A spin-6 Bose gas with collision energies 5, 4, 0, 3, 5, 0, 2: bounds for all particle numbers

N bosons of spin f = 6 share one spatial mode, so each has 13 states. With n_F the number of pairs of total spin F = 0, 2, 4, 6, 8, 10, 12,
H = 5 n₀ + 4 n₂ + 3 n₆ + 5 n₈ + 2 n₁₂.
Bound the ground-state energy E_N for every N, and the energy per pair e = lim 2E_N/N².

Bounds are rounded outwards (lower ones down, upper ones up), and the certificate's constant and x_F terms down. Gaps and percentages come from the printed numbers.

The energy per pair is linear in the fractions x_F of pairs with each F, and any condensate bounds it from above. In one Zeeman state the x_F are squared Clebsch–Gordan coefficients, and the energies are about 2 for |6⟩, 1.043 for |5⟩, 2.512 for |4⟩, 2.402 for |3⟩, 1.821 for |2⟩, 2.244 for |1⟩ and 2.390 for |0⟩. The lowest has x = (0, 0, 0, 0, 0, 11/23, 12/23) and the energy 24/23. Among all superpositions of two Zeeman states, the following have the two lowest interior minima. The state √p |6⟩ + √(1 − p) |3⟩ has at most 2 p² + 2.4017 (1 − p)² + (20/23) p(1 − p), which is at most 1.307 at p = 0.557. The state √p |6⟩ + √(1 − p) |2⟩ has at most 2 p² + 1.8207 (1 − p)² + (6200/3059) p(1 − p), which is at most 1.458 at p = 9/20. A search over all 13 amplitudes finds nothing below the best of these, so e ≤ 1.044, with x ≈ (0, 0, 0, 0, 0, 0.478, 0.522).

For k = 1, …, 12, the rank-k multipole's square, N + 2 Σ R_k(F) n_F with the 6j symbol R_k(F) = 13{6 6 F; 6 6 k}, isn't negative. So G_k = Σ R_k(F) x_F ≥ −1/(N − 1), which tends to 0. Minimizing over the x_F under such conditions bounds e from below. Start from e ≥ 0 at x₄ = 1, and each time impose the violated one that gains most. Only the closest runners-up are named, and bounds come from the unrounded minima.
1. G₄ = (47124 x₀ + 17136 x₂ − 17297 x₄ − 12600 x₆ + 16542 x₈ − 1584 x₁₀ + 9801 x₁₂)/47124 is −0.367 there. Imposing G₄ ≥ 0 gives e ≥ 0.162, at x₀ = 4/123 and x₁₀ = 119/123. In its place, G₁ (which was −0.76) would give no gain, G₆ (which was −0.27) would give no gain and G₇ (which was −0.065) would give no gain.
2. G₃ = (−308 x₀ − 184 x₂ + 19 x₄ + 140 x₆ + 58 x₈ − 132 x₁₀ + 121 x₁₂)/308 is −0.447 there. Imposing G₃ ≥ 0 gives e ≥ 0.812, at x₄ ≈ 0.194, x₁₀ ≈ 0.400 and x₁₂ ≈ 0.406. In its place, G₂ (which was −0.31) would give 0.570 and G₁₁ (which was −0.032) would give 0.275.
3. G₉ = (−9044 x₀ + 4522 x₂ − 3192 x₄ + 1505 x₆ + 2762 x₈ + 349 x₁₀ + 4 x₁₂)/9044 is −0.053 there. Imposing G₉ ≥ 0 gives e ≥ 0.982, at x₄ ≈ 0.051, x₁₀ ≈ 0.458 and x₁₂ ≈ 0.491. In its place, G₁₀ (which was −0.0033) would give 0.824.
All 12 now hold. As Σ x_F = 1,
5 x₀ + 4 x₂ + 3 x₆ + 5 x₈ + 2 x₁₂ ≥ 0.9829 + 2.585 G₃ + 3.237 G₉ + 9.8391 x₀ + 2.9428 x₂ + 0.3034 x₆ + 2.5417 x₈,
so for every N, 0.9829 N(N − 1) − 5.822 N ≤ 2E_N ≤ (24/23) N(N − 1). This certificate is rounded.

Unrounded, the best condensate has, for k ≤ 8, G₁ ≈ 0.60, G₂ ≈ 0.16, G₃ = 0, G₄ ≈ 0.092, G₅ ≈ 0.21, G₆ ≈ 0.21, G₇ ≈ 0.14, G₈ ≈ 0.061. With its energy rounded up to 1.044, the excess of 0.0611 over 0.9829 comes from the certificate's terms (multiplier times value in the unrounded state), led by 3.237·0.0187 for G₉ (99%). The other 1% is rounding.

Any q of the bosons have at least the q-particle ground energy, so that energy per pair also bounds e. It can be taken for the plain H, or after subtracting the best multiples of the G_k.
q | levels | e ≥, plain | e ≥, with G_k | gap | time
2 | 7 | 0.000 | 0.982 | 5.4% | <1 ms
3 | 25 | 0.521 | 0.996 | 4.2% | 80 ms
4 | 86 | 0.695 | 1.009 | 3.1% | 0.3 s
6 | 676 | 0.834 | 1.043 | 0.088% | 0.6 s
Gaps are shares of 199/91 − 1.044, the gain over the mean pair energy. So 1.043 ≤ e ≤ 1.044, with the lower bound from the row q = 6, whose own certificate isn't printed. With the energy capped at that upper bound, the linear program proves that the optimal condensate has x₀ ≤ 0.007 and a spin per boson, √(42 G₁), of 3.56 to 5.01.

At finite N, the bounds on E_N are:
N | ≥ (same certificate) | ≥ (linear program at this N) | ≤ (diagonalization) | ≤ (condensate)
4 | −5.8 | 0.0 | 4.2 | 6.3
5 | −4.8 | 0.0 | 7.9 | 10.5
6 | −2.8 | 0.0 | 12.6 | 15.7
8 | 4.2 | 5.9 | 25.1 | 29.3
9 | 9.1 | 10.3 | 32.9 | 37.6